Rydberg blockade on a king's graph with vacancies (17 atoms), at detuning Δ = 4

17 atoms sit on a square grid of spacing 1 (dots are empty):
  1  2  3  4  .  .
  5  6  7  .  .  8
  9 10 11 12 13 14
 15 16  .  . 17  .
A radius of 1.6 blockades 37 pairs. No such pair may be doubly excited. In units of half the Rabi frequency, H = −Σ σˣᵢ − Δk on the allowed configurations, where k counts excited atoms and Δ = 4. Bound the lowest energy E₀.

Bounds, including those on Hψ/ψ, ⟨k⟩ and the cliques' levels, are rounded outwards (lower ones down, upper ones up). Widths come from the printed bounds.

Keeping the blockade only inside the cliques {1,2,5,6}, {3,4,7}, {8,13,14}, {9,10,15,16}, {11,12}, {17} enlarges the space, which can only lower the energy. Each clique is then a superatom whose drive grows as √size, with lowest level −(4 + √(16 + 4×4))/2 > −4.829, −(4 + √(16 + 4×3))/2 > −4.646, −(4 + √(16 + 4×2))/2 > −4.45 and −(4 + √(16 + 4×1))/2 > −4.237, so E₀ ≥ −2×4.829 − 2×4.646 − 4.45 − 4.237 = −27.637.

Off-diagonal elements are ≤ 0, so E₀ ≥ min Hψ/ψ for any ψ > 0 (Barta). The N(k) configurations with k excitations leave at most F(k) atoms free to be excited. Take ψ = 1.55ᵏ. Then Hψ/ψ (last column) is lowest for an excited set that leaves the most free:
k | N | such a set | its free atoms | F | −k/1.55 − 4k − 1.55F ≥
0 | 1 | {} | {1…17} | 17 | −26.35
1 | 17 | {4} | {1,2,5,6,8…17} | 14 | −26.35
2 | 99 | {8,17} | {1…7,9,10,11,15,16} | 12 | −27.9
3 | 247 | {4,8,17} | {1,2,5,6,9,10,11,15,16} | 9 | −27.89
4 | 264 | {1,3,8,17} | {9,10,11,15,16} | 5 | −26.34
5 | 105 | {4,8,11,15,17} | {1,2,5} | 3 | −27.88
6 | 8 | {1,3,8,9,11,17} | {} | 0 | −27.88
So this ψ gives E₀ ≥ −27.90. From above, ψ = 7.5ᵏ weights the rows by N×56.25ᵏ, mostly k = 5 (18.8%) and k = 6 (80.4%). The unrounded weights give ⟨k⟩ ≥ 5.795, so E₀ ≤ −(4 + 2/7.5)⟨k⟩ ≤ −24.72.

Now let ψ be any function of k. Barta gives E₀ ≥ −27.67 if every ratio r(k) = ψ(k+1)/ψ(k) has F(k)r(k) ≤ 27.67 − 4k − k/r(k−1). Rounding each down:
  r(0) = 27.67/17 → 1.627
  r(1) = (27.67 − 4 − 1/1.627)/14 → 1.646
  r(2) = (27.67 − 8 − 2/1.646)/12 → 1.537
  r(3) = (27.67 − 12 − 3/1.537)/9 → 1.524
  r(4) = (27.67 − 16 − 4/1.524)/5 → 1.809
  r(5) = (27.67 − 20 − 5/1.809)/3 → 1.635
and finally 27.67 − 24 − 6/1.635 ≈ 0.00028 ≥ 0. This is a tridiagonal eigenproblem with squared off-diagonals (k+1)F(k) = 17, 28, 36, 36, 25, 18. Rayleigh's upper bound replaces F(k) by its mean (k+1)N(k+1)/N(k), giving 17, 2²×99/17 ≈ 23.3, 3²×247/99 ≈ 22.5, 4²×264/247 ≈ 17.1, 5²×105/264 ≈ 9.94, 6²×8/105 ≈ 2.74.

Barta's and Rayleigh's bounds, each optimized separately, with parameters counted after symmetry and widths relative to the 2.0456 that driving provably gains below −24:
  ψ(k), from the two tridiagonal eigenvalues (6 parameters): [−27.6694, −24.7984], 140%
  a factor per excited atom (17 parameters, 0.2 s): [−26.5083, −26.0111], 24%
  × a function of k (22 parameters, 0.3 s): [−26.3402, −26.0115], 16%
  × a factor per free atom (35 parameters, 0.9 s): [−26.0872, −26.0439], 2.1%
  × pair factors at distance 2 in the blockade graph (66 parameters, 1 s): [−26.0781, −26.0441], 1.7%
  eigenvector (all 741 configurations): [−26.0457, −26.0456]

Eigenvectors also give E₀ ≥ −24.661 at Δ = 3.75 and −27.4415 at 4.25. By concavity in Δ, the ground state's ⟨k⟩ lies between 4(26.0456 − 24.661) = 5.5384 and 4(27.4415 − 26.0456) = 5.5836. So a measurement finds one of the 8 maximum independent sets with probability ≥ ⟨k⟩ − 5 ≥ 0.5384 (numerically 0.63).